Raising a lower bound with T1 and T2 operators, a few at a time: 5 electrons in 5 orbitals of the cyclopropylmethyl radical with its C1–H5 and C1–H6 bonds stretched to 1.55 Å

The cyclopropylmethyl radical (C₄H₇, SMILES [CH2]C1CC1, with its heavy atoms numbered from the left), with its C1–H5 and C1–H6 bonds stretched from 1.07 to 1.55 Å. Bond lengths in Å: C1–C2 1.43. We keep 5 electrons in 5 localized ROHF/cc-pVDZ orbitals of the doublet, and freeze the other 26. Filled in the mean field: 1 = σ(C1–C2), 2 = σ(C1–H5). Half filled: 3 = p(C1). Empty: 4 = σ*(C1–H5), 5 = σ*(C1–C2).

Let a_p and b_p remove an up and a down electron from orbital p, and E_pq = a_p†a_q + b_p†b_q. Then H = Σ h_pq E_pq + ½ Σ (pq|rs) (E_pq E_rs − δ_qr E_ps) is defined by these rounded integrals, with h_pq = h_qp and (pq|rs) = (qp|rs) = (rs|pq). Any others are set to zero. That can drop small repulsion integrals, apart from their mean field, which we add to h. With that and the rounding, this H is only a model of the active space. Energies are in millihartree.
h11 = −2719, h22 = −2167, h33 = −2017, h44 = −1788, h55 = −1578, h12 = −127, h14 = −14, h15 = −210, h24 = −316, h25 = −37, h45 = −26
(11|11) = 734, (11|22) = 356, (11|33) = 475, (11|44) = 388, (11|55) = 661, (22|22) = 558, (22|33) = 400, (22|44) = 541, (22|55) = 359, (33|33) = 513, (33|44) = 416, (33|55) = 463, (44|44) = 568, (44|55) = 389, (55|55) = 652
(12|12) = 13, (13|13) = 42, (14|14) = 22, (15|15) = 146, (23|23) = 31, (24|24) = 157, (25|25) = 17, (34|34) = 23, (35|35) = 27, (45|45) = 22
(11|12) = −3, (11|14) = −28, (11|15) = 9, (11|24) = 108, (11|25) = 35, (22|12) = 22, (22|14) = 32, (22|15) = 66, (22|24) = 9, (22|25) = −12, (33|12) = 19, (33|15) = 90, (33|24) = 115, (33|25) = 3, (33|45) = −16, (44|12) = 18, (44|14) = 25, (44|15) = 80, (44|24) = 5, (44|25) = −11, (44|45) = −4, (55|12) = −3, (55|14) = −23, (55|15) = −7, (55|24) = 111, (55|25) = 28, (55|45) = −5
(12|14) = 14, (12|15) = 18, (12|24) = 16, (12|25) = 6, (12|45) = 9, (13|23) = 21, (13|34) = 13, (13|35) = 31, (14|15) = 8, (14|24) = −3, (14|25) = 6, (14|45) = 15, (15|24) = 37, (15|25) = −12, (15|45) = −16, (23|34) = 23, (23|35) = 13, (24|25) = 5, (24|45) = −12, (25|45) = 15, (34|35) = 8

E₀ is the lowest energy of this finite-basis H for N↑ = 3 up and N↓ = 2 down electrons. Write u_p = a_p†a_p and d_p = b_p†b_p for the occupations. ⟨H⟩ is linear in the moments, the expectation values of normal-ordered products, which make up the reduced density matrices (RDMs). As H is real, we can take the state to be real, so that a product and its adjoint have the same moment. Minimizing ⟨H⟩ over all values of the moments that meet a chosen set of necessary conditions is a semidefinite program, and gives a lower bound (the variational 2-RDM method, or bootstrap).

The N-representability conditions that we impose are:
- Sum rules: ⟨(N↑ − 3)X⟩ = ⟨(N↓ − 2)X⟩ = 0, where X is 1, a_p†a_q or b_p†b_q.
- The square O†O has ⟨O†O⟩ ≥ 0 for every real combination O of the operators in a chosen basis, so that their moment matrix ⟨A†B⟩ is positive semidefinite. It has a block for each way of changing N↑ and N↓: a†a (with b†b and 1), a†b, b†a, aa, ba, bb, a†a†, a†b†, b†b†, a, b, a† and b†. Complete blocks give the P (pair), Q (hole pair) and G (particle–hole) conditions.

For a cubic operator O, the three-body terms cancel in the anticommutator {O†, O} = O†O + OO†, which we take as its square. So ⟨{O†, O}⟩ ≥ 0 is one more condition on the same moments (Erdahl). Cubic operators in the basis get blocks of their own, with entries ⟨{A†, B}⟩. The blocks are a†aa (with b†ba), b†bb (with a†ba), a†bb and b†aa, which if complete give the T2 condition, and aaa, baa, bba and bbb, which give T1. As in the T2′ condition, blocks a†aa and b†bb can also take linear operators L′ and L″, through ⟨(O + L′)†(O + L′) + (O + L″)(O + L″)†⟩ ≥ 0. We still write this as ⟨{O†, O}⟩, counting L′ and L″ among O's terms and marking them, as in a1′ and a1″.

This H is small enough to diagonalize, so we do that first. To make a trial state, we take the main kets of the exact lowest state, and optimize and round their amplitudes. This trial state, which we don't normalize, gives an upper bound. In its kets, pq creates the singlet pair a_p†b_q† + a_q†b_p†, pp creates a_p†b_p†, and a lone p creates a_p†.
ψ = 1000|11 22 3⟩ − 170|11 44 3⟩ − 74|11 23 4⟩ − 67|22 55 3⟩ − 36|11 24 3⟩ + 33|22 35 1⟩ − 17|15 24 3⟩ + 15|15 22 3⟩ + 12|44 55 3⟩ − 10|12 44 3⟩ − 10|22 44 3⟩ − 9|11 45 3⟩ − 9|12 55 3⟩ + 9|22 34 1⟩ + 8|11 35 2⟩ − 7|11 55 3⟩ − 6|14 25 3⟩ − 5|11 23 5⟩ − 5|22 45 3⟩ + 5|23 55 4⟩ − 5|35 44 1⟩ + 4|13 44 2⟩ + 3|24 55 3⟩ − 2|13 55 2⟩ + 2|14 55 3⟩ + 2|25 44 3⟩
Its energy is U ≈ −7465.707, and its correlation energy, counted from its first ket, is 44. The orbitals hold 1.99, 1.93, 1.00, 0.07 and 0.01 electrons. By the gap we mean U minus the lower bound, and by a gain or loss a rise or fall of the lower bound. We also use E₀ to judge our progress and decide when to stop.

We start with every linear and quadratic operator in the basis. The bound is then −7466.987.

At each step we look for single operators or small groups that would rule out the current minimizer, and shortlist them, mainly by cheap estimates that use ψ. We try each candidate by solving again, and keep the one that raises the bound most per operator. Those that we show or work through are picked afterwards: the winner, and a sample that favours large gains and violations. Choices are made before rounding, and ties or very near ties are broken arbitrarily. Gains, losses and computed bounds follow from the rounded gaps, so a very small gain or loss shows as zero. Moments, matrix entries, weights and other diagnostics are each rounded from unrounded values, so they can disagree in the last digits, or show as zero when small. Numbers are computed in floating point unless they are called proved. Proved bounds are rounded outwards, and the windows between them come from the printed numbers, as do percentages. By the minimizer we mean the optimal moments, taken near their analytic centre if they aren't unique.

Step 1. The gap is 1.280. We try 29 candidates, and show 5.
The off-diagonal moments that lower the minimizer's energy most, relative to ψ, are ⟨a1†b1†b5a5⟩ = −0.0691 (−0.0666 in ψ; coefficient 292 in ⟨H⟩, counting every term with this moment), ⟨a1†b1†b4a4⟩ = −0.020 (−0.010 in ψ; coefficient 44 in ⟨H⟩), ⟨b2†b4⟩ = −0.0403 (−0.0410 in ψ; coefficient −632 in ⟨H⟩) and ⟨a1†b2†b4a5⟩ = −0.021 (−0.017 in ψ; coefficient 74 in ⟨H⟩).
Gains from some candidates: b1†a5a1, b1†a5a2 and b2†a5a1 → 0.032; b1†a5a1 and b3†a3a1 → 0.013; b1a3a1, b2a3a1 and b3a5a1 → 0.077; b1a5a1 and b2a5a1 → 0.048; b1a5a1 and b2a5a2 → 0.054.
A larger group can help where its members can't. So when progress is slow, we may also add many of a block's operators at once, and repeatedly drop those that the certificate needs least. Of the groups along the way that are small enough for one step (never over 14) and keep over 15% of the gain that the pruning starts with, we take the one that gains most per operator. Blocks that are hardly violated or lack fewer than four operators are left out. A dash means that the operators added gain too little to be worth pruning, or that pruning left no such group. In blocks a†aa and b†bb the pruning starts from only 64 of the missing operators.
block | lowest eigenvalue if complete | missing operators | gain from all | group left by pruning | its gain | per operator
a†aa | −0.0043 | 185 | 1.249 | u1a5, a2†a4a1, u4a5, u5a1, b1†b2a2, b1†b2a4, b1†b5a5, b2†b4a4, d2a5, b3†b2a3, b3†b5a3, b5†b4a4, a5′, a1″ | 0.183 | 0.013
b†bb | −0.0051 | 185 | 1.249 | u1b1, a1†b2a4, a1†b5a5, u2b1, u3b1, a3†b3a4, a3†b3a5, u4b1, a5†b2a4, u5b1, d3b2, b4†b5b2, b1″ | 0.144 | 0.011
a†bb | −0.0021 | 50 | 0.608 | a1†b5b1, a1†b5b4, a3†b3b1, a3†b5b3, a4†b2b1, a5†b2b1, a5†b5b1 | 0.126 | 0.018
b†aa | −0.0016 | 50 | 0.597 | b1†a4a1, b1†a5a1, b1†a5a2, b2†a5a1, b3†a3a1, b3†a5a3, b4†a5a4, b5†a5a1 | 0.161 | 0.020
baa | −0.0017 | 50 | 1.070 | b2a2a1, b5a2a1, b1a4a1, b4a4a1, b5a4a1, b1a5a1, b2a5a1, b5a5a1, b2a4a2, b4a4a2, b1a5a2, b4a5a2, b1a5a4, b2a5a4 | 0.448 | 0.032
bba | −0.0019 | 50 | 1.060 | b4b1a1, b5b1a1, b5b2a1, b5b4a1, b2b1a2, b4b2a2, b5b4a2, b2b1a4, b4b1a4, b5b2a4, b2b1a5, b4b1a5, b5b2a5, b5b4a5 | 0.398 | 0.028
We keep b2a2a1, b5a2a1, b1a4a1, b4a4a1, b5a4a1, b1a5a1, b2a5a1, b5a5a1, b2a4a2, b4a4a2, b1a5a2, b4a5a2, b1a5a4 and b2a5a4.

The dual solution is a certificate: it writes ⟨H⟩ as the bound plus nonnegative terms, such as weighted squares. A term's slack is its value in ψ, so the slacks add up to the gap and show where the bound, or ψ, falls short. In a tight certificate, an operator's square can therefore have a large weight only if the operator nearly annihilates ψ. A certificate's split into squares isn't unique, so squares that we quote in different places can come from different splits.

Step 2. The gap is 0.832. We try 23 candidates.
Terms with most slack, taking at most one from each block: the square of u2 + 0.9 u4 + 0.82 d4 − 2.52 + … with weight 162 has 0.14; the square of a1†b5 + 0.95 a1†b1 + 0.91 a5†b5 − 0.4 a3†b3 + … with weight 150 has 0.07.
As a check, we then solve for each operator not yet in block baa, with these gains: b1a2a1 → 0.061; b3a2a1 → 0.000; b4a2a1 → 0.016; b1a3a1 → 0.000; b2a3a1 → 0.000; b3a3a1 → 0.001; b4a3a1 → 0.000; b5a3a1 → 0.000; b2a4a1 → 0.005; b3a4a1 → 0.000; b3a5a1 → 0.000; b4a5a1 → 0.007; b1a3a2 → 0.000; b2a3a2 → 0.000; b3a3a2 → 0.000; b4a3a2 → 0.000; b5a3a2 → 0.000; b1a4a2 → 0.026; b3a4a2 → 0.000; b5a4a2 → 0.018; b2a5a2 → 0.024; b3a5a2 → 0.000; b5a5a2 → 0.043; b1a4a3 → 0.000; b2a4a3 → 0.000; b3a4a3 → 0.003; b4a4a3 → 0.000; b5a4a3 → 0.000; b1a5a3 → 0.000; b2a5a3 → 0.000; b3a5a3 → 0.015; b4a5a3 → 0.000; b5a5a3 → 0.000; b3a5a4 → 0.000; b4a5a4 → 0.019; b5a5a4 → 0.090.
The best of these is also the best of our candidates. We keep b5a5a4, which takes three electrons from σ*(C1–H5) and σ*(C1–C2). To see why b1a5a4 and b5a5a4 go together, note that (b1a5a4)†|22 35 1⟩ = (b5a5a4)†|11 22 3⟩ and (b1a5a4)†|15 22 3⟩ = −(b5a5a4)†|11 22 3⟩. In ψ, |22 35 1⟩, |15 22 3⟩ and |11 22 3⟩ have amplitudes 33, 15 and 1000, so they cancel in the adjoint of b1a5a4 − 0.018 b5a5a4. Its square averages to 0.00033 in ψ, against 0.00062 for b1a5a4 alone.

If a square averages to −v at the minimizer, forcing it up to zero should raise the bound by about kv²/2, where k is its stiffness. A new operator often gains more than that, since it allows other squares too. One extra solve gives the stiffness of every square: 1/k = gᵀ(∇²Φ)⁻¹g, where g is the gradient of that average with respect to the independent moments, and Φ = −μ Σ log det is the interior-point solver's barrier, summed over the blocks and scalar inequalities, at the central path's point with μ = gap/200.

Step 3. The gap is 0.742. We try 22 candidates, and show 8.
Slack in each block or other part of the certificate, leaving out any that rounds to zero: a†a 0.28, a†b 0.16, b†a 0.03, ba 0.02, bb 0.06, a†b† 0.06, baa 0.13.
(a) The minimizer has ⟨u1d4⟩ = 0.0289 (0.0293 in ψ) and ⟨u2d4⟩ = 0.00182 (0.00204 in ψ). For A = b4a2a1, B = b1a5a1 and C = b2a2a1,
⟨{A†, A}⟩ = 1 − ⟨u1⟩ − ⟨u2⟩ − ⟨d4⟩ + ⟨u1u2⟩ + ⟨u1d4⟩ + ⟨u2d4⟩ = 0.00097
⟨{A†, B}⟩ = ⟨a2†b4†b1a5⟩ = −0.00027, ⟨{B†, B}⟩ = 1 − ⟨u1⟩ − ⟨u5⟩ − ⟨d1⟩ + ⟨u1u5⟩ + ⟨u1d1⟩ + ⟨u5d1⟩ = 0.0004
⟨{A†, C}⟩ = −⟨b2†b4⟩ + ⟨u1b2†b4⟩ + ⟨u2b2†b4⟩ = −0.0333, ⟨{B†, C}⟩ = ⟨a2†b2†b1a5⟩ = 0.000, ⟨{C†, C}⟩ = 1 − ⟨u1⟩ − ⟨u2⟩ − ⟨d2⟩ + ⟨u1u2⟩ + ⟨u1d2⟩ + ⟨u2d2⟩ = 0.96
So O = A + 0.4B + 0.03C has ⟨{O†, O}⟩ = −0.00032, against 0.00027 in ψ.
Adding b4a2a1 would give the enlarged matrix the lowest eigenvalue −0.00047, whose eigenvector's square has stiffness 160000, which suggests a gain of 0.018. It gains 0.037.
(b) For A = a1†b3a3,
⟨{A†, A}⟩ = ⟨u1⟩ − ⟨u1u3⟩ − ⟨u1d3⟩ + ⟨u3d3⟩ = −0.000062
So O = A has ⟨{O†, O}⟩ = −0.000062, against 0 in ψ.
Adding a1†b3a3 would give eigenvalue −0.000062 and stiffness 76000, so we expect less than 0.001. It gains 0.000.
(c) The minimizer has ⟨u4⟩ = 0.0366 (0.0355 in ψ) and ⟨d5⟩ = 0.00586 (0.00558 in ψ). For A = b5a4a1, B = b5a5a1, C = b5a5a2 and D = b2a2a1,
⟨{A†, A}⟩ = 1 − ⟨u1⟩ − ⟨u4⟩ − ⟨d5⟩ + ⟨u1u4⟩ + ⟨u1d5⟩ + ⟨u4d5⟩ = 0.00084
⟨{A†, B}⟩ = −⟨a4†a5⟩ + ⟨u1a4†a5⟩ + ⟨d5a4†a5⟩ = 0.00005, ⟨{B†, B}⟩ = 1 − ⟨u1⟩ − ⟨u5⟩ − ⟨d5⟩ + ⟨u1u5⟩ + ⟨u1d5⟩ + ⟨u5d5⟩ = 0.00050
⟨{A†, C}⟩ = ⟨a1†a4†a5a2⟩ = −0.00486, ⟨{B†, C}⟩ = −⟨a1†a2⟩ + ⟨u5a1†a2⟩ + ⟨d5a1†a2⟩ = −0.00142, ⟨{C†, C}⟩ = 1 − ⟨u2⟩ − ⟨u5⟩ − ⟨d5⟩ + ⟨u2u5⟩ + ⟨u2d5⟩ + ⟨u5d5⟩ = 0.0339
⟨{A†, D}⟩ = ⟨a2†b2†b5a4⟩ = −0.0101, ⟨{B†, D}⟩ = ⟨a2†b2†b5a5⟩ = −0.0085, ⟨{C†, D}⟩ = −⟨a1†b2†b5a5⟩ = −0.008, ⟨{D†, D}⟩ = 1 − ⟨u1⟩ − ⟨u2⟩ − ⟨d2⟩ + ⟨u1u2⟩ + ⟨u1d2⟩ + ⟨u2d2⟩ = 0.96
So O = A + 0.5B + 0.17C + 0.02D has ⟨{O†, O}⟩ = −0.00014, against 0.00015 in ψ.
Adding b5a5a2 would give eigenvalue −0.00032 and stiffness 570000, so we expect 0.029. It gains 0.038.
Gains from other candidates: b4†b3a3 → 0.000; b3a3a1 → 0.004; b1a4a2 → 0.035; b3a4a3 → 0.006; b3b2a3 → 0.000.
We keep b5a5a2, which takes three electrons from σ(C1–H5) and σ*(C1–C2). The new certificate has b5a5a2 in the square of b5a4a1 − 0.7 b1a5a4 − 0.59 b1a5a2 + 0.23 b4a4a2 + 0.18 b5a5a2 + …, with weight 117, and its cross terms with b5a5a2 supply 10 of the coefficient 44 of ⟨a4†b4†b5a5⟩ in ⟨H⟩.

Step 4. The gap is 0.704. We try 18 candidates, and show 10.
(a) The minimizer has ⟨u1d4⟩ = 0.0289 (0.0293 in ψ) and ⟨u2d4⟩ = 0.00184 (0.00204 in ψ). For A = b4a2a1, B = b1a5a1 and C = b2a2a1,
⟨{A†, A}⟩ = 1 − ⟨u1⟩ − ⟨u2⟩ − ⟨d4⟩ + ⟨u1u2⟩ + ⟨u1d4⟩ + ⟨u2d4⟩ = 0.00100
⟨{A†, B}⟩ = ⟨a2†b4†b1a5⟩ = −0.00024, ⟨{B†, B}⟩ = 1 − ⟨u1⟩ − ⟨u5⟩ − ⟨d1⟩ + ⟨u1u5⟩ + ⟨u1d1⟩ + ⟨u5d1⟩ = 0.0004
⟨{A†, C}⟩ = −⟨b2†b4⟩ + ⟨u1b2†b4⟩ + ⟨u2b2†b4⟩ = −0.0334, ⟨{B†, C}⟩ = ⟨a2†b2†b1a5⟩ = 0.000, ⟨{C†, C}⟩ = 1 − ⟨u1⟩ − ⟨u2⟩ − ⟨d2⟩ + ⟨u1u2⟩ + ⟨u1d2⟩ + ⟨u2d2⟩ = 0.96
So O = A + 0.4B + 0.03C has ⟨{O†, O}⟩ = −0.00027, against 0.00027 in ψ.
Adding b4a2a1 would give eigenvalue −0.00043 and stiffness 160000, so we expect 0.015. It gains 0.032.
(b) The minimizer has ⟨u4⟩ = 0.0365 (0.0355 in ψ) and ⟨d5⟩ = 0.00583 (0.00558 in ψ). For A = b5a2a1, B = b2a4a2, C = b5a5a1 and D = b1a2a1,
⟨{A†, A}⟩ = 1 − ⟨u1⟩ − ⟨u2⟩ − ⟨d5⟩ + ⟨u1u2⟩ + ⟨u1d5⟩ + ⟨u2d5⟩ = 0.000510
⟨{A†, B}⟩ = −⟨a1†b5†b2a4⟩ = 0.000319, ⟨{B†, B}⟩ = 1 − ⟨u2⟩ − ⟨u4⟩ − ⟨d2⟩ + ⟨u2u4⟩ + ⟨u2d2⟩ + ⟨u4d2⟩ = 0.00047
⟨{A†, C}⟩ = −⟨a2†a5⟩ + ⟨u1a2†a5⟩ + ⟨d5a2†a5⟩ = 0.000032, ⟨{B†, C}⟩ = 0, ⟨{C†, C}⟩ = 1 − ⟨u1⟩ − ⟨u5⟩ − ⟨d5⟩ + ⟨u1u5⟩ + ⟨u1d5⟩ + ⟨u5d5⟩ = 0.00050
⟨{A†, D}⟩ = −⟨b1†b5⟩ + ⟨u1b1†b5⟩ + ⟨u2b1†b5⟩ = −0.0170, ⟨{B†, D}⟩ = −⟨a1†b1†b2a4⟩ = 0.0003, ⟨{C†, D}⟩ = ⟨a2†b1†b5a5⟩ = 0.0095, ⟨{D†, D}⟩ = 1 − ⟨u1⟩ − ⟨u2⟩ − ⟨d1⟩ + ⟨u1u2⟩ + ⟨u1d1⟩ + ⟨u2d1⟩ = 0.96
So O = A − 0.6B − 0.4C + 0.02D has ⟨{O†, O}⟩ = −0.00010, against 0.00020 in ψ.
Adding b1a2a1 would give eigenvalue −0.00028 and stiffness 640000, so we expect 0.025. It gains 0.025.
Gains from other candidates: a1†b3a3 → 0.002; b3a3a1 → 0.006; b2a4a1 → 0.007; b3a3a2 → 0.005; b1a4a2 → 0.034; b5a4a2 → 0.015; b3a4a3 → 0.013; b3a5a3 → 0.023.
We keep b1a4a2, which takes three electrons from σ(C1–C2), σ(C1–H5) and σ*(C1–H5). Since b1a4a2 takes an electron from the nearly empty σ*(C1–H5), and its adjoint puts an electron into the nearly full σ(C1–C2), both nearly annihilate ψ, and its square averages to only 0.0056 there. The new certificate has b1a4a2 in the square of b2a4a2 − 0.96 b1a5a1 − 0.94 b2a5a1 + 0.45 b4a4a2 + 0.26 b1a4a2 + …, with weight 62, and its cross terms with b1a4a2 supply 14 of the coefficient 64 of ⟨u2b1†b4⟩ in ⟨H⟩.

Step 5. The gap is 0.670. We try 19 candidates, and show 7.
(a) The minimizer has ⟨u1d4⟩ = 0.0289 (0.0293 in ψ). For A = b4a2a1, B = b1a5a1 and C = b2a2a1,
⟨{A†, A}⟩ = 1 − ⟨u1⟩ − ⟨u2⟩ − ⟨d4⟩ + ⟨u1u2⟩ + ⟨u1d4⟩ + ⟨u2d4⟩ = 0.00102
⟨{A†, B}⟩ = ⟨a2†b4†b1a5⟩ = −0.00023, ⟨{B†, B}⟩ = 1 − ⟨u1⟩ − ⟨u5⟩ − ⟨d1⟩ + ⟨u1u5⟩ + ⟨u1d1⟩ + ⟨u5d1⟩ = 0.0003
⟨{A†, C}⟩ = −⟨b2†b4⟩ + ⟨u1b2†b4⟩ + ⟨u2b2†b4⟩ = −0.0334, ⟨{B†, C}⟩ = ⟨a2†b2†b1a5⟩ = 0.000, ⟨{C†, C}⟩ = 1 − ⟨u1⟩ − ⟨u2⟩ − ⟨d2⟩ + ⟨u1u2⟩ + ⟨u1d2⟩ + ⟨u2d2⟩ = 0.96
So O = A + 0.4B + 0.03C has ⟨{O†, O}⟩ = −0.00026, against 0.00027 in ψ.
Adding b4a2a1 would give eigenvalue −0.00042 and stiffness 150000, so we expect 0.013. It gains 0.031.
(b) The minimizer has ⟨d2d5⟩ = 0.0039 (0.0050 in ψ) and ⟨u4d5⟩ = 0.0019 (0.0006 in ψ). For A = a5†b5b2, B = a4†b5b1, C = a5†b4b1 and D = a3†b5b3,
⟨{A†, A}⟩ = ⟨u5⟩ − ⟨u5d2⟩ − ⟨u5d5⟩ + ⟨d2d5⟩ = 0.00067
⟨{A†, B}⟩ = −⟨a4†b2†b1a5⟩ = 0.00023, ⟨{B†, B}⟩ = ⟨u4⟩ − ⟨u4d1⟩ − ⟨u4d5⟩ + ⟨d1d5⟩ = 0.0002
⟨{A†, C}⟩ = ⟨b1†b4†b5b2⟩ = −0.0049, ⟨{B†, C}⟩ = −⟨a4†b4†b5a5⟩ = −0.0023, ⟨{C†, C}⟩ = ⟨u5⟩ − ⟨u5d1⟩ − ⟨u5d4⟩ + ⟨d1d4⟩ = 0.034
⟨{A†, D}⟩ = −⟨a3†b2†b3a5⟩ = 0.021, ⟨{B†, D}⟩ = −⟨a3†b1†b3a4⟩ = 0.015, ⟨{C†, D}⟩ = 0, ⟨{D†, D}⟩ = ⟨u3⟩ − ⟨u3d3⟩ − ⟨u3d5⟩ + ⟨d3d5⟩ = 0.99
So O = A + 0.7B + 0.2C − 0.03D has ⟨{O†, O}⟩ = −0.0012, against 0.00065 in ψ.
Adding a3†b5b3, a4†b5b1, a5†b4b1 and a5†b5b2 would give eigenvalue −0.00075 and stiffness 59000, so we expect 0.017. They gain 0.016.
Gains from other candidates: b1a2a1 → 0.032; b2a4a1, b2a5a2, b3a4a3 and b3a5a3 → 0.131; b3a4a3 → 0.014; b3a4a3 and b3a5a3 → 0.062; b3a5a3 → 0.027.
We keep b2a4a1, b2a5a2, b3a4a3 and b3a5a3.

Step 6. The gap is 0.539. We try 15 candidates, and show 9.
Slack by part: a†a 0.20, a†b 0.12, b†a 0.03, ba 0.02, bb 0.03, a†a† 0.01, a†b† 0.04, baa 0.09.
Terms with most slack: the square of d2 + 0.98 u2 + 0.98 u4 − 2.32 + … with weight 130 has 0.11; the square of a5†b5 + 0.95 a1†b5 + 0.93 a1†b1 − 0.69 a2†b4 + … with weight 95 has 0.06.
(a) The minimizer has ⟨d5⟩ = 0.00579 (0.00558 in ψ). For A = b5a2a1, B = b2a4a1, C = b1a4a1 and D = b1a2a1,
⟨{A†, A}⟩ = 1 − ⟨u1⟩ − ⟨u2⟩ − ⟨d5⟩ + ⟨u1u2⟩ + ⟨u1d5⟩ + ⟨u2d5⟩ = 0.000498
⟨{A†, B}⟩ = ⟨a2†b5†b2a4⟩ = −0.000349, ⟨{B†, B}⟩ = 1 − ⟨u1⟩ − ⟨u4⟩ − ⟨d2⟩ + ⟨u1u4⟩ + ⟨u1d2⟩ + ⟨u4d2⟩ = 0.00240
⟨{A†, C}⟩ = ⟨a2†b5†b1a4⟩ = 0.00189, ⟨{B†, C}⟩ = −⟨b1†b2⟩ + ⟨u1b1†b2⟩ + ⟨u4b1†b2⟩ = 0.0006, ⟨{C†, C}⟩ = 1 − ⟨u1⟩ − ⟨u4⟩ − ⟨d1⟩ + ⟨u1u4⟩ + ⟨u1d1⟩ + ⟨u4d1⟩ = 0.0381
⟨{A†, D}⟩ = −⟨b1†b5⟩ + ⟨u1b1†b5⟩ + ⟨u2b1†b5⟩ = −0.01681, ⟨{B†, D}⟩ = ⟨a2†b1†b2a4⟩ = 0.0002, ⟨{C†, D}⟩ = −⟨a2†a4⟩ + ⟨u1a2†a4⟩ + ⟨d1a2†a4⟩ = 0.042, ⟨{D†, D}⟩ = 1 − ⟨u1⟩ − ⟨u2⟩ − ⟨d1⟩ + ⟨u1u2⟩ + ⟨u1d1⟩ + ⟨u2d1⟩ = 0.963
So O = A + 0.2B − 0.08C + 0.02D has ⟨{O†, O}⟩ = −0.000043, against 0.00011 in ψ.
Adding b1a2a1 would give eigenvalue −0.00034 and stiffness 780000, so we expect 0.045. It gains 0.063.
(b) The minimizer has ⟨u1d4⟩ = 0.0290 (0.0293 in ψ). For A = b4a2a1, B = b2a5a2 and C = b2a2a1,
⟨{A†, A}⟩ = 1 − ⟨u1⟩ − ⟨u2⟩ − ⟨d4⟩ + ⟨u1u2⟩ + ⟨u1d4⟩ + ⟨u2d4⟩ = 0.00107
⟨{A†, B}⟩ = −⟨a1†b4†b2a5⟩ = −0.0018, ⟨{B†, B}⟩ = 1 − ⟨u2⟩ − ⟨u5⟩ − ⟨d2⟩ + ⟨u2u5⟩ + ⟨u2d2⟩ + ⟨u5d2⟩ = 0.033
⟨{A†, C}⟩ = −⟨b2†b4⟩ + ⟨u1b2†b4⟩ + ⟨u2b2†b4⟩ = −0.0343, ⟨{B†, C}⟩ = ⟨a1†a5⟩ − ⟨u2a1†a5⟩ − ⟨d2a1†a5⟩ = −0.016, ⟨{C†, C}⟩ = 1 − ⟨u1⟩ − ⟨u2⟩ − ⟨d2⟩ + ⟨u1u2⟩ + ⟨u1d2⟩ + ⟨u2d2⟩ = 0.96
So O = A + 0.1B + 0.04C has ⟨{O†, O}⟩ = −0.00030, against 0.00019 in ψ.
Adding b4a2a1 would give eigenvalue −0.00055 and stiffness 170000, so we expect 0.026. It gains 0.039.
Gains from other candidates: a3†b5b3, a5†b5b1 and a5†b5b2 → 0.011; b4a5a1 → 0.028; b3a3a2 → 0.003; b5a4a2 → 0.029; b4a5a4 → 0.053; b3b1a2, b5b1a3 and b5b3a5 → 0.020; b5b1a3, b5b3a4 and b5b3a5 → 0.017.
We keep b1a2a1, which takes three electrons from σ(C1–C2) and σ(C1–H5).

Step 7. The gap is 0.476. We try 13 candidates, and show 7.
(a) The minimizer has ⟨u3d5⟩ = 0.0044 (0.0055 in ψ). For A = b5b1a3, B = b3b1a2 and C = b5b3a5,
⟨{A†, A}⟩ = 1 − ⟨u3⟩ − ⟨d1⟩ − ⟨d5⟩ + ⟨u3d1⟩ + ⟨u3d5⟩ + ⟨d1d5⟩ = 0.00084
⟨{A†, B}⟩ = ⟨a2†b3†b5a3⟩ = −0.0007, ⟨{B†, B}⟩ = 1 − ⟨u2⟩ − ⟨d1⟩ − ⟨d3⟩ + ⟨u2d1⟩ + ⟨u2d3⟩ + ⟨d1d3⟩ = 0.006
⟨{A†, C}⟩ = ⟨a3†b1†b3a5⟩ = −0.0327, ⟨{B†, C}⟩ = −⟨a2†b1†b5a5⟩ = −0.009, ⟨{C†, C}⟩ = 1 − ⟨u5⟩ − ⟨d3⟩ − ⟨d5⟩ + ⟨u5d3⟩ + ⟨u5d5⟩ + ⟨d3d5⟩ = 0.99
So O = A + 0.2B + 0.03C has ⟨{O†, O}⟩ = −0.00038, against 0.00029 in ψ.
Adding b3b1a2, b5b1a3 and b5b3a5 would give eigenvalue −0.00043 and stiffness 290000, so we expect 0.027. They gain 0.029, though none of them helps alone.
(b) The minimizer has ⟨u1d4⟩ = 0.0289 (0.0293 in ψ). For A = b4a2a1, B = b2a5a2 and C = b2a2a1,
⟨{A†, A}⟩ = 1 − ⟨u1⟩ − ⟨u2⟩ − ⟨d4⟩ + ⟨u1u2⟩ + ⟨u1d4⟩ + ⟨u2d4⟩ = 0.00101
⟨{A†, B}⟩ = −⟨a1†b4†b2a5⟩ = −0.0017, ⟨{B†, B}⟩ = 1 − ⟨u2⟩ − ⟨u5⟩ − ⟨d2⟩ + ⟨u2u5⟩ + ⟨u2d2⟩ + ⟨u5d2⟩ = 0.032
⟨{A†, C}⟩ = −⟨b2†b4⟩ + ⟨u1b2†b4⟩ + ⟨u2b2†b4⟩ = −0.0347, ⟨{B†, C}⟩ = ⟨a1†a5⟩ − ⟨u2a1†a5⟩ − ⟨d2a1†a5⟩ = −0.016, ⟨{C†, C}⟩ = 1 − ⟨u1⟩ − ⟨u2⟩ − ⟨d2⟩ + ⟨u1u2⟩ + ⟨u1d2⟩ + ⟨u2d2⟩ = 0.96
So O = A + 0.1B + 0.04C has ⟨{O†, O}⟩ = −0.00038, against 0.00019 in ψ.
Adding b4a2a1 would give eigenvalue −0.00067 and stiffness 190000, so we expect 0.043. It gains 0.058.
Gains from other candidates: b3a3a1 → 0.017; b4a5a1 → 0.028; b3a3a2 → 0.006; b4a5a4 → 0.038; b5b1a3, b5b3a4 and b5b3a5 → 0.026.
We keep b4a2a1, which takes three electrons from σ(C1–C2), σ(C1–H5) and σ*(C1–H5). Since b4a2a1 takes an electron from the nearly empty σ*(C1–H5), and its adjoint puts an electron into the nearly full σ(C1–C2), both nearly annihilate ψ, and its square averages to only 0.0016 there. The new certificate has b4a2a1 in the square of b4a2a1 + 0.69 b1a5a1 − 0.52 b1a5a4 − 0.25 b4a5a2 + …, with weight 87, and its cross terms with b4a2a1 supply 44 of the coefficient 120 of ⟨u2a1†a5⟩ in ⟨H⟩.

Step 8. The gap is 0.418. We try 13 candidates, and show 7.
add | lowest eigenvector of the enlarged matrix | eigenvalue −v | eigenvector's square in ψ | k | kv²/2 | gain
a3†b5b3, a5†b5b1, a5†b5b2 | 0.8 a5†b5b1 + 0.6 a5†b5b2 − 0.04 a3†b5b3 | −0.00037 | 0.00033 | 110000 | 0.008 | 0.013
b3a3a1 | 0.5 b5a2a1 + 0.5 b5a4a1 + 0.5 b3a3a1 + 0.3 b3a4a3 + … | −0.00033 | 0.000008 | 110000 | 0.006 | 0.013
b4a5a1 | 0.6 b4a5a1 + 0.6 b5a4a1 − 0.3 b4a4a2 + 0.3 b2a5a1 + … | −0.00021 | 0.000059 | 270000 | 0.006 | 0.015
b3a3a2 | 0.7 b3a4a3 − 0.5 b3a3a2 − 0.3 b4a5a2 − 0.3 b3a5a3 + … | −0.000085 | 0.0000051 | 380000 | 0.001 | 0.004
b5a4a2 | 0.7 b3a4a3 + 0.3 b5a4a2 + 0.3 b4a5a2 − 0.3 b5a4a1 + … | −0.00014 | 0.000007 | 330000 | 0.003 | 0.013
b4a5a4 | 0.5 b2a5a1 + 0.4 b2a5a4 − 0.4 b2a5a2 − 0.08 b4a5a4 + … | −0.00039 | 0.000056 | 270000 | 0.021 | 0.035
b3b1a2, b5b1a3, b5b3a5 | b5b1a3 + 0.2 b3b1a2 + 0.03 b5b3a5 | −0.00033 | 0.00025 | 300000 | 0.016 | 0.020
We keep b4a5a4, which takes three electrons from σ*(C1–H5) and σ*(C1–C2). Note that (b2a5a2)†|11 44 3⟩ = (b4a5a4)†|11 22 3⟩. These kets have amplitudes −170 and 1000 in ψ, so they cancel in the adjoint of b2a5a2 + 0.17 b4a5a4. Its square averages to 0.0053 in ψ, against 0.033 for b2a5a2 alone.

Step 9. The gap is 0.383. We try 13 candidates, and show 7.
Slack by part: a†a 0.144, a†b 0.089, b†a 0.026, ba 0.009, bb 0.030, a†a† 0.001, a†b† 0.041, baa 0.043.
Terms with most slack: the square of u4 + 0.99 d2 + 0.96 u2 − 2.22 + … with weight 80 has 0.07; the square of a1†b5 + 0.88 a1†b1 + 0.8 a5†b5 − 0.76 a2†b4 + … with weight 84 has 0.034.
(a) The minimizer has ⟨d2d5⟩ = 0.0035 (0.0050 in ψ). For A = a5†b5b2, B = a5†b4b1 and C = a3†b5b3,
⟨{A†, A}⟩ = ⟨u5⟩ − ⟨u5d2⟩ − ⟨u5d5⟩ + ⟨d2d5⟩ = 0.00021
⟨{A†, B}⟩ = ⟨b1†b4†b5b2⟩ = −0.0046, ⟨{B†, B}⟩ = ⟨u5⟩ − ⟨u5d1⟩ − ⟨u5d4⟩ + ⟨d1d4⟩ = 0.034
⟨{A†, C}⟩ = −⟨a3†b2†b3a5⟩ = 0.019, ⟨{B†, C}⟩ = 0, ⟨{C†, C}⟩ = ⟨u3⟩ − ⟨u3d3⟩ − ⟨u3d5⟩ + ⟨d3d5⟩ = 0.99
So O = A + 0.1B − 0.02C has ⟨{O†, O}⟩ = −0.00073, against 0.00053 in ψ.
Adding a3†b5b3, a5†b4b1 and a5†b5b2 would give eigenvalue −0.00074 and stiffness 31000, so we expect 0.008. They gain 0.005, though none of them helps alone.
(b) The minimizer has ⟨u1b1†b4⟩ = −0.0077 (−0.0086 in ψ; coefficient −56 in ⟨H⟩) and ⟨a2†a5⟩ = 0.00475 (0.00506 in ψ; coefficient −74 in ⟨H⟩). For A = b4a5a1, B = b4a2a1, C = b1a5a1 and D = b5a5a2,
⟨{A†, A}⟩ = 1 − ⟨u1⟩ − ⟨u5⟩ − ⟨d4⟩ + ⟨u1u5⟩ + ⟨u1d4⟩ + ⟨u5d4⟩ = 0.00015
⟨{A†, B}⟩ = −⟨a2†a5⟩ + ⟨u1a2†a5⟩ + ⟨d4a2†a5⟩ = 0.00042, ⟨{B†, B}⟩ = 1 − ⟨u1⟩ − ⟨u2⟩ − ⟨d4⟩ + ⟨u1u2⟩ + ⟨u1d4⟩ + ⟨u2d4⟩ = 0.0015
⟨{A†, C}⟩ = −⟨b1†b4⟩ + ⟨u1b1†b4⟩ + ⟨u5b1†b4⟩ = 0.00012, ⟨{B†, C}⟩ = ⟨a2†b4†b1a5⟩ = −0.00022, ⟨{C†, C}⟩ = 1 − ⟨u1⟩ − ⟨u5⟩ − ⟨d1⟩ + ⟨u1u5⟩ + ⟨u1d1⟩ + ⟨u5d1⟩ = 0.0004
⟨{A†, D}⟩ = ⟨a1†b4†b5a2⟩ = −0.0020, ⟨{B†, D}⟩ = −⟨a1†b4†b5a5⟩ = −0.0006, ⟨{C†, D}⟩ = ⟨a1†b1†b5a2⟩ = 0.0001, ⟨{D†, D}⟩ = 1 − ⟨u2⟩ − ⟨u5⟩ − ⟨d5⟩ + ⟨u2u5⟩ + ⟨u2d5⟩ + ⟨u5d5⟩ = 0.034
So O = A − 0.3B − 0.3C + 0.05D has ⟨{O†, O}⟩ = −0.00014, against 0.000074 in ψ.
Adding b4a5a1 would give eigenvalue −0.00031 and stiffness 410000, so we expect 0.020. It gains 0.031.
Gains from other candidates: b3a3a1 → 0.010; b5a4a2 → 0.012; b3b1a2, b5b1a3 and b5b3a5 → 0.028; b5b1a3, b5b3a4 and b5b3a5 → 0.025; b5b1a3 and b5b3a5 → 0.007.
We keep b4a5a1, which takes three electrons from σ(C1–C2), σ*(C1–H5) and σ*(C1–C2).

Step 10. The gap is 0.352. We try 13 candidates, and show 5.
Gains from some candidates: a3†b5b3, a5†b4b1 and a5†b5b2 → 0.004; a3†b5b3, a5†b5b1 and a5†b5b2 → 0.013; b3a3a1 → 0.012; b5a4a2 → 0.013; b3b1a2, b5b1a3 and b5b3a5 → 0.021.
We again add many operators at once and prune them. In blocks a†aa and b†bb the pruning starts from only 64 of the missing operators.
block | lowest eigenvalue if complete | missing operators | gain from all | group left by pruning | its gain | per operator
a†aa | −0.0020 | 185 | 0.323 | u1a4, u1a5, a2†a4a1, u5a4, d1a5, b2†b1a4, d2a4, b2†b1a5, b3†b1a3, b3†b2a3, d4a4, d5a5, a5′ | 0.029 | 0.0022
b†bb | −0.0028 | 185 | 0.323 | u1b1, a2†b4a4, u3b2, u3b4, a3†b3a4, a3†b3a5, u5b1, u5b2, d1b2, d2b4, d5b1, b1′, b4′, b1″ | 0.029 | 0.0021
a†bb | −0.0014 | 50 | 0.203 | a1†b5b1, a1†b5b4, a2†b5b1, a2†b5b2, a3†b3b1, a3†b5b3, a4†b2b1, a4†b5b2, a4†b5b4, a5†b2b1, a5†b5b1, a5†b5b2 | 0.109 | 0.0091
b†aa | −0.00050 | 50 | 0.090 | b1†a4a1, b1†a5a2, b1†a5a3, b2†a5a1, b2†a4a3, b3†a3a1, b3†a3a2, b4†a3a1, b4†a3a2, b5†a2a1, b5†a3a1, b5†a3a2, b5†a5a4 | 0.048 | 0.0037
baa | −0.00067 | 25 | 0.142 | b3a2a1, b1a3a1, b2a3a1, b5a3a1, b3a4a1, b3a5a1, b1a3a2, b5a3a2, b3a4a2, b3a5a2, b4a4a3, b5a4a3, b1a5a3, b5a5a3 | 0.062 | 0.0044
bba | −0.0012 | 50 | 0.264 | b3b1a1, b5b3a1, b3b2a2, b5b3a2, b2b1a3, b5b1a3, b4b2a3, b5b3a4, b3b1a5, b5b3a5 | 0.099 | 0.010
We keep b5a4a2, which takes three electrons from σ(C1–H5), σ*(C1–H5) and σ*(C1–C2).

Step 11. The gap is 0.339. We try 12 candidates.
As a check, we then solve for each operator not yet in block baa, with these gains: b3a2a1 → 0.000; b1a3a1 → 0.000; b2a3a1 → 0.000; b3a3a1 → 0.011; b4a3a1 → 0.000; b5a3a1 → 0.000; b3a4a1 → 0.000; b3a5a1 → 0.000; b1a3a2 → 0.000; b2a3a2 → 0.000; b3a3a2 → 0.002; b4a3a2 → 0.000; b5a3a2 → 0.000; b3a4a2 → 0.000; b3a5a2 → 0.000; b1a4a3 → 0.000; b2a4a3 → 0.000; b4a4a3 → 0.000; b5a4a3 → 0.000; b1a5a3 → 0.000; b2a5a3 → 0.000; b4a5a3 → 0.000; b5a5a3 → 0.000; b3a5a4 → 0.000.
The best of these is also the best of our candidates. We keep b3a3a1, which takes three electrons from σ(C1–C2) and p(C1).

Step 12. The gap is 0.328. We try 25 candidates, and show 7.
Gains from some candidates: a1†a5a2, b2†b1a5 and b4†b5a5 → 0.004; a3†b5b3, a4†b5b1, a5†b4b1 and a5†b5b2 → 0.018; a3†b5b3, a5†b4b1 and a5†b5b2 → 0.005; b1†a4a1, b1†a5a1, b1†a5a2, b2†a5a1 and b3†a3a1 → 0.023; b3a3a2 → 0.001; b2b1a2, b4b1a4, b5b2a4, b4b1a5 and b5b2a5 → 0.010; b5b1a3 and b5b3a5 → 0.002.
We again add many operators at once and prune them. In blocks a†aa and b†bb the pruning starts from only 64 of the missing operators.
block | lowest eigenvalue if complete | missing operators | gain from all | group left by pruning | its gain | per operator
a†aa | −0.0020 | 185 | 0.299 | u2a5, u3a4, u4a5, b1†b2a4, b1†b4a4, d1a5, d2a4, b2†b4a4, b3†b2a3, d3a5, b4†b2a2, b5†b4a4, d5a5, a4′ | 0.025 | 0.0018
b†bb | −0.0027 | 185 | 0.299 | u1b4, u2b1, u3b1, u3b2, a3†b3a4, a3†b3a5, u4b2, u5b2, d1b2, d2b1, b4†b5b2, d5b1, b1′, b1″ | 0.026 | 0.0019
a†bb | −0.0014 | 50 | 0.186 | a1†b5b4, a3†b5b3, a4†b5b2, a5†b5b1, a5†b5b2 | 0.046 | 0.0092
b†aa | −0.00046 | 50 | 0.077 | b1†a4a1, b1†a5a2, b1†a5a3, b2†a5a1, b2†a4a3, b3†a3a1, b3†a3a2, b4†a3a1, b4†a3a2, b4†a5a4, b5†a2a1, b5†a3a1, b5†a3a2, b5†a5a4 | 0.043 | 0.0031
baa | −0.00063 | 23 | 0.118 | b3a2a1, b1a3a1, b2a3a1, b4a3a1, b5a3a1, b3a4a1, b3a5a1, b5a3a2, b3a4a2, b3a5a2, b4a4a3, b5a4a3, b1a5a3, b5a5a3 | 0.061 | 0.0044
bba | −0.0011 | 50 | 0.240 | b3b1a1, b3b2a2, b2b1a3, b5b1a3, b4b2a3, b5b3a4, b5b3a5 | 0.064 | 0.0091
We keep a1†b5b4, a3†b5b3, a4†b5b2, a5†b5b1 and a5†b5b2.

Step 13. The gap is 0.282. We try 15 candidates, and show 7.
Slack by part: a†a 0.098, a†b 0.063, b†a 0.018, ba 0.005, bb 0.027, a†a† 0.001, a†b† 0.035, a†bb 0.004, baa 0.031.
(a) The minimizer has ⟨u4d5⟩ = 0.0014 (0.0006 in ψ) and ⟨a3†b1†b3a4⟩ = −0.013 (−0.008 in ψ; coefficient 26 in ⟨H⟩). For A = a4†b5b1, B = a5†b5b1, C = a3†b5b3 and D = a1†b5b4,
⟨{A†, A}⟩ = ⟨u4⟩ − ⟨u4d1⟩ − ⟨u4d5⟩ + ⟨d1d5⟩ = 0.000276
⟨{A†, B}⟩ = ⟨a4†a5⟩ − ⟨d1a4†a5⟩ − ⟨d5a4†a5⟩ = 0.000334, ⟨{B†, B}⟩ = ⟨u5⟩ − ⟨u5d1⟩ − ⟨u5d5⟩ + ⟨d1d5⟩ = 0.00125
⟨{A†, C}⟩ = −⟨a3†b1†b3a4⟩ = 0.0130, ⟨{B†, C}⟩ = −⟨a3†b1†b3a5⟩ = 0.0322, ⟨{C†, C}⟩ = ⟨u3⟩ − ⟨u3d3⟩ − ⟨u3d5⟩ + ⟨d3d5⟩ = 0.988
⟨{A†, D}⟩ = −⟨a1†b1†b4a4⟩ = 0.0107, ⟨{B†, D}⟩ = −⟨a1†b1†b4a5⟩ = 0.0057, ⟨{C†, D}⟩ = −⟨a1†b3†b4a3⟩ = 0.00, ⟨{D†, D}⟩ = ⟨u1⟩ − ⟨u1d4⟩ − ⟨u1d5⟩ + ⟨d4d5⟩ = 0.96
So O = A + 0.6B − 0.03C − 0.01D has ⟨{O†, O}⟩ = −0.00011, against 0.00030 in ψ.
Adding a4†b5b1 would give eigenvalue −0.00019 and stiffness 290000, so we expect 0.005. It gains 0.008.
(b) The minimizer has ⟨d3d4⟩ = 0.0005 (0.0000 in ψ). For A = b4†b3a3,
⟨{A†, A}⟩ = ⟨d4⟩ + ⟨u3d3⟩ − ⟨u3d4⟩ − ⟨d3d4⟩ = −0.00013
So O = A has ⟨{O†, O}⟩ = −0.00013, against 0 in ψ.
Adding b4†b3a3 would give eigenvalue −0.00013 and stiffness 69000, so we expect 0.001. It gains 0.000.
(c) The minimizer has ⟨d2d3⟩ = 0.0006 (0.0011 in ψ) and ⟨d3⟩ = 0.0069 (0.0066 in ψ). For A = b3b2a3 and B = b3b1a3,
⟨{A†, A}⟩ = 1 − ⟨u3⟩ − ⟨d2⟩ − ⟨d3⟩ + ⟨u3d2⟩ + ⟨u3d3⟩ + ⟨d2d3⟩ = −0.00006
⟨{A†, B}⟩ = −⟨b1†b2⟩ + ⟨u3b1†b2⟩ + ⟨d3b1†b2⟩ = −0.00023, ⟨{B†, B}⟩ = 1 − ⟨u3⟩ − ⟨d1⟩ − ⟨d3⟩ + ⟨u3d1⟩ + ⟨u3d3⟩ + ⟨d1d3⟩ = 0.00022
So O = A + 0.6B has ⟨{O†, O}⟩ = −0.00026, against 0 in ψ.
Adding b3b1a3 and b3b2a3 would give eigenvalue −0.00018 and stiffness 150000, so we expect 0.002. They gain 0.002, and separately they gain 0.000 and 0.000.
Gains from other candidates: a2†b2b1, a4†b5b1 and a5†b4b1 → 0.019; a4†b5b4 → 0.001; a5†b4b1 → 0.002; b3a3a2 → 0.001.
We keep a4†b5b1, which takes two electrons from σ(C1–C2) and σ*(C1–C2) and puts one into σ*(C1–H5). The new certificate has a4†b5b1 in the square of a5†b5b1 + 0.45 a5†b5b2 + 0.41 a4†b5b1 − 0.04 a3†b5b3 + …, with weight 125, and its cross terms with a4†b5b1 supply 4.4 of the coefficient 26 of ⟨a3†b1†b3a4⟩ in ⟨H⟩.

Step 14. The gap is 0.274. We try 37 candidates, and show 5.
Gains from some candidates: b4†b3a3 → 0.000; a2†b4b1 → 0.002; a5†b4b1 → 0.006; b3a3a2 → 0.002; b3b1a3 and b3b2a3 → 0.002.
We again add many operators at once and prune them. In blocks a†aa and b†bb the pruning starts from only 64 of the missing operators.
block | lowest eigenvalue if complete | missing operators | gain from all | group left by pruning | its gain | per operator
a†aa | −0.0013 | 185 | 0.245 | – | – | –
b†bb | −0.0017 | 185 | 0.245 | – | – | –
a†bb | −0.00057 | 44 | 0.132 | a1†b5b1, a2†b5b1, a2†b5b2, a3†b3b1, a3†b4b3, a4†b2b1, a4†b5b4, a5†b2b1, a5†b4b2 | 0.062 | 0.0069
b†aa | −0.00033 | 50 | 0.052 | b1†a4a1, b1†a5a2, b1†a5a3, b2†a5a1, b2†a4a3, b3†a3a1, b4†a3a1, b4†a3a2, b5†a3a1, b5†a3a2 | 0.009 | 0.0009
baa | −0.00064 | 23 | 0.098 | b2a3a1, b3a4a1, b3a5a1, b1a3a2, b3a4a2, b3a5a2, b4a4a3, b5a4a3, b5a5a3 | 0.034 | 0.0038
bba | −0.00074 | 50 | 0.193 | b3b1a1, b3b2a2, b2b1a3, b5b1a3, b4b2a3, b5b3a4, b5b3a5 | 0.034 | 0.0049
We keep a1†b5b1, a2†b5b1, a2†b5b2, a3†b3b1, a3†b4b3, a4†b2b1, a4†b5b4, a5†b2b1 and a5†b4b2.

At step 13 we also tried adding many operators at once and pruning them, but got no better small group. With 42 operators added, the bound is −7465.919 and the gap is 0.212. We stop here to keep the program small.

To judge what completing one block would gain, we can add up kv²/2 over the negative eigenvectors that it would have at the last minimizer:
block | lowest eigenvalue | Σ kv²/2 | gain
a†aa | −0.0011 | 0.57 | 0.183
b†bb | −0.0014 | 0.53 | 0.183
a†bb | −0.00061 | 0.050 | 0.070
b†aa | −0.00019 | 0.017 | 0.031
aaa | 0 | 0 | 0.000
baa | −0.00051 | 0.036 | 0.074
bba | −0.00064 | 0.16 | 0.134
bbb | 0 | 0 | 0.000
Completing every cubic block would leave a gap of 0.023.

To see which of the first 13 choices still matter, we take each out of the final basis in turn:
operators | gain when added | loss if removed now
b2a2a1, b5a2a1, b1a4a1, b4a4a1, b5a4a1, b1a5a1, b2a5a1, b5a5a1, b2a4a2, b4a4a2, b1a5a2, b4a5a2, b1a5a4, b2a5a4 | 0.448 | 0.794
b5a5a4 | 0.090 | 0.031
b5a5a2 | 0.038 | 0.035
b1a4a2 | 0.034 | 0.050
b2a4a1, b2a5a2, b3a4a3, b3a5a3 | 0.131 | 0.133
b1a2a1 | 0.063 | 0.025
b4a2a1 | 0.058 | 0.036
b4a5a4 | 0.035 | 0.040
b4a5a1 | 0.031 | 0.022
b5a4a2 | 0.013 | 0.006
b3a3a1 | 0.011 | 0.005
a1†b5b4, a3†b5b3, a4†b5b2, a5†b5b1, a5†b5b2 | 0.046 | 0.088
a4†b5b1 | 0.008 | 0.015

The sum-of-squares certificate for the conditions that we chose, rounded to rational numbers and verified in exact arithmetic, proves E₀ ≥ −7465.920. These are some of its main squares:
weight | operator | slack
509 | b5a5a1 + 0.3 b4a4a2 − 0.26 b1a5a1 − 0.13 b4a4a1 + … | 0.004
297 | b1a5a1 + 0.29 b2a5a1 + 0.21 b2a5a4 − 0.2 b3a4a3 + … | 0.001
251 | a5†b5b1 + 0.28 a1†b5b1 + 0.26 a5†b5b2 − 0.19 a5†b4b2 + … | 0.009
238 | b5a4a1 − 0.39 b1a5a4 + 0.13 b1a5a2 − 0.12 b4a5a2 + … | 0.001
176 | b4a5a2 + 0.85 b2a5a4 + 0.44 b4a4a1 − 0.24 b4a2a1 + … | 0.002
129 | a1†b5b1 − 0.55 a3†b3b1 − 0.29 a2†b5b1 + 0.19 a2†b5b2 + … | 0.025

With the trial state, we have proved −7465.920 ≤ E₀ ≤ −7465.707, a window of 0.213, or 0.48% of ψ's correlation energy. Our earlier diagonalization gave E₀ ≈ −7465.730, so the lower bound is off by 0.190 and the upper by 0.023.